A strict-correlation bound on the ground state of four electrons hopping on 6 sites of a triangular lattice

A finite lattice model has four spin-½ electrons, at most two per site. Along two unit vectors at 60°, the sites are A (1,0), B (1,1), C (2,1), D (0,2), E (1,2), F (2,2):

  A
   B C
  D E F

The Coulomb pair energy 36/r is rounded to w = 36, 21, 18, 14 at squared distances r² = 1, 3, 4, 7. A pair on one site has w = 70. A trap 2r² around B gives the rounded site energies v = A 2, B 0, C 2, D 2, E 2, F 6. With n_i counting the particles on site i, the Hamiltonian is Ĥ = T + Σ v_i n_i + W, where W is the total repulsion and T hops with amplitude −t = −15 along the bonds AB, BC, BD, BE, CE, CF, DE, EF. E₀ is its lowest eigenvalue.

Bounds are rounded outwards (lower ones down, upper ones up). Gaps come from the printed numbers.

The pair energies are
   A  B  C  D  E  F
A 70 36 21 21 18 14
B    70 36 36 36 21
C       70 21 36 36
D          70 36 18
E             70 36
F                70

Upper bounds. Without hopping, the best configuration (list of occupied sites) is ACDF, with repulsion 21 + 21 + 14 + 21 + 36 + 18 = 131 and site energy 12, so E₀ ≤ 143. A trial vector from diagonalizing 225 states of least |S_z| gives E₀ ≤ 70.24, with ⟨n⟩ = A 0.94, B 0.44, C 0.57, D 0.71, E 0.52, F 0.81 (rounding makes them total 3.99). Gaps are relative to the 72.76 that hopping gains.

Lower bounds. For any potential u, Ĥ = (T + Σ (v_i + u_i) n_i) + (W − Σ u_i n_i). The first part describes free fermions, and is at least the sum of its lowest filled levels, which are rounded down here. The second is classical, and is at least its minimum over the 90 configurations.
1. Take u = 0. The filled levels sum to −2·43.35 − 2·9.93 = −106.56. The classical minimum is 131, at ACDF. So E₀ ≥ 24.44 (gap 63%).
2. Take u = −v, which leaves bare hopping. The filled levels sum to −2·45.22 − 2·12.73 = −115.90. The classical minimum is 131 + 12 = 143, at ACDF. So E₀ ≥ 27.10 (gap 59%).
3. Take the mean field of the trial occupations, Σ_{j≠i} w_ij ⟨n_j⟩ + 35⟨n_i⟩, rounded and shifted: u = (0, 35, 22, 10, 30, 7). The filled levels sum to −2·20.99 − 2·1.57 = −45.12. The classical minimum is 161 − 72 = 89, at ABEF. So E₀ ≥ 43.88 (gap 36%).
4. Maximize over u, which is Kohn–Sham theory with the strictly correlated functional, and round: u = (3, 32, 17, 7, 22, 0). The filled levels sum to −2·25.98 − 2·1.99 = −55.94. The classical minimum is 146 − 42 = 104, at ABDF (tied with ABEF, ACDE and ACDF). So E₀ ≥ 48.06 (gap 30%).

Before u is rounded, mixtures of the free ground states and of the classical minima share one density, A 1.00, B 0.50, C 0.50, D 0.50, E 0.52, F 0.98 (uncertified). The determinant of the filled levels is itself a trial state, with energy at most 83.7. The gap of 22.18 has two sources: the trial vector lies 7.79 above step 4's sum of levels and 14.39 above its classical minimum. Eight of the vector's likeliest configurations are
configuration | repulsion W | Σu | W − Σu above its minimum | probability
ACDF | 21 + 21 + 14 + 21 + 36 + 18 = 131 | 27 | 0 | 0.158
ADEF | 21 + 18 + 14 + 36 + 18 + 36 = 143 | 32 | 7 | 0.130
ACDE | 21 + 21 + 18 + 21 + 36 + 36 = 153 | 49 | 0 | 0.088
ABDF | 36 + 21 + 14 + 36 + 21 + 18 = 146 | 42 | 0 | 0.071
ABEF | 36 + 18 + 14 + 36 + 21 + 36 = 161 | 57 | 0 | 0.070
ABCF | 36 + 21 + 14 + 36 + 21 + 36 = 164 | 52 | 8 | 0.057
ADFF | 21 + 14 + 14 + 18 + 18 + 70 = 155 | 10 | 41 | 0.039
ACCD | 21 + 21 + 21 + 70 + 21 + 21 = 175 | 44 | 27 | 0.032

Changing the hopping, with u optimized anew and each gap relative to that hopping's gain:
t | E₀ ≥, with u = 0 | E₀ ≥, best u | E₀ ≤ | gap
1 | 130.1 | 140.194 | 142.528 | 494%
2 | 123.4 | 135.98 | 140.99 | 249%
8 | 78.3 | 98.33 | 114.74 | 58%
15 | 24.4 | 48.06 | 70.24 | 30%
20 | −14.1 | 11.44 | 35.45 | 22%
80 | −477.4 | −445.05 | −417.03 | 5.0%